Anticommutation bounds for the XY model on a polyhedron of 9 triangles and 3 pentagons

With Pauli matrices X, Y, Z on 11 sites, H is the sum of
2XᵢXⱼ − YᵢYⱼ on i–j = 1–2, 1–6, 1–7, 2–3, 2–11, 3–4, 3–5, 4–5, 4–8, 4–10, 5–6, 5–8, 6–7, 6–8, 7–8, 7–9, 8–9, 8–10, 9–10, 9–11, 10–11
Bound its lowest eigenvalue E₀.

Bounds, including those on the stars' eigenvalues, are rounded outwards (lower ones down, upper ones up). Percentages come from the printed bounds.

The 42 terms alone give E₀ ≥ −21×2 − 21×1 = −63. If strings P anticommute in pairs, (Σ cP)² = Σ c². Split H into such groups, and add up their minima:
  2X₁X₂ − Y₁Y₆ ≥ −√5
  −Y₁Y₂ + 2X₁X₆ ≥ −√5
  2X₁X₇ − Y₇Y₈ ≥ −√5
  −Y₁Y₇ + 2X₆X₇ ≥ −√5
  2X₂X₃ − Y₂Y₁₁ ≥ −√5
  −Y₂Y₃ + 2X₂X₁₁ ≥ −√5
  2X₃X₄ − Y₄Y₈ ≥ −√5
  −Y₃Y₄ + 2X₄X₈ ≥ −√5
  2X₃X₅ − Y₅Y₆ ≥ −√5
  −Y₃Y₅ + 2X₅X₈ ≥ −√5
  2X₄X₅ − Y₄Y₁₀ ≥ −√5
  −Y₄Y₅ + 2X₅X₆ ≥ −√5
  2X₄X₁₀ − Y₉Y₁₀ ≥ −√5
  −Y₅Y₈ + 2X₈X₉ ≥ −√5
  −Y₆Y₇ + 2X₇X₉ ≥ −√5
  2X₆X₈ − Y₈Y₁₀ ≥ −√5
  −Y₆Y₈ + 2X₇X₈ ≥ −√5
  −Y₇Y₉ + 2X₉X₁₁ ≥ −√5
  −Y₈Y₉ + 2X₉X₁₀ ≥ −√5
  2X₈X₁₀ − Y₁₀Y₁₁ ≥ −√5
  −Y₉Y₁₁ + 2X₁₀X₁₁ ≥ −√5
So E₀ ≥ −21×√5 ≥ −46.958.

Or split H into stars, each with half of each of one site's bonds. Their lowest eigenvalues are at least −3.233 for {1,2,3,11}, −4.175 for {4,5,6,7,9,10} and −6.159 for {8}, so E₀ ≥ −44.141.

From above, take a stabilizer state with Y₁Y₂ = Y₁Y₆ = Y₁Y₇ = Y₂Y₃ = Y₂Y₁₁ = Y₃Y₄ = Y₃Y₅ = Y₄Y₈ = Y₄Y₁₀ = Y₇Y₉ = +1. Then Y₄Y₅ = Y₃Y₄·Y₃Y₅ = +1, Y₅Y₆ = Y₁Y₂·Y₁Y₆·Y₂Y₃·Y₃Y₅ = +1, Y₅Y₈ = Y₃Y₄·Y₃Y₅·Y₄Y₈ = +1, Y₆Y₇ = Y₁Y₆·Y₁Y₇ = +1, Y₆Y₈ = Y₁Y₂·Y₁Y₆·Y₂Y₃·Y₃Y₄·Y₄Y₈ = +1, Y₇Y₈ = Y₁Y₂·Y₁Y₇·Y₂Y₃·Y₃Y₄·Y₄Y₈ = +1, Y₈Y₉ = Y₁Y₂·Y₁Y₇·Y₂Y₃·Y₃Y₄·Y₄Y₈·Y₇Y₉ = +1, Y₈Y₁₀ = Y₄Y₈·Y₄Y₁₀ = +1, Y₉Y₁₀ = Y₁Y₂·Y₁Y₇·Y₂Y₃·Y₃Y₄·Y₄Y₁₀·Y₇Y₉ = +1, Y₉Y₁₁ = Y₁Y₂·Y₁Y₇·Y₂Y₁₁·Y₇Y₉ = +1 and Y₁₀Y₁₁ = Y₂Y₃·Y₂Y₁₁·Y₃Y₄·Y₄Y₁₀ = +1. The other 21 terms average 0, as each anticommutes with one of these (X₁X₂ with Y₁Y₆, X₁X₆ with Y₁Y₂, X₁X₇ with Y₁Y₂, X₂X₃ with Y₁Y₂, X₂X₁₁ with Y₁Y₂, X₃X₄ with Y₂Y₃, X₃X₅ with Y₂Y₃, X₄X₅ with Y₃Y₄, …). So E₀ ≤ −21×1 = −21.

A Lanczos vector on 2048 states certifies E₀ ≤ −26.96627. Relative to that upper bound, the groups are 74% off, the stars 64% and the stabilizer state 22%. A moment bound minimizes ⟨H⟩ requiring only ⟨O†O⟩ ≥ 0, for O in the span of 1 and:
  the 33 single Paulis (39 moments after symmetry): E₀ ≥ −45.001, 67% off
  the 42 terms, knowing only which anticommute (Lovász): E₀ ≥ −46.958, 74% off
  the terms, with their true products (133 moments): E₀ ≥ −30.298, 12% off
  + all strings on a site or bond (558 moments, 0.3 s): E₀ ≥ −28.438, 5.5% off
  + products of touching terms (1376 moments, 4 s): E₀ ≥ −27.254, 1.1% off

Uncertified means of each type of term:
term | Lovász | last relaxation | a ground state
XX | −0.894 | −0.279 | −0.264
YY | 0.447 | 0.740 | 0.756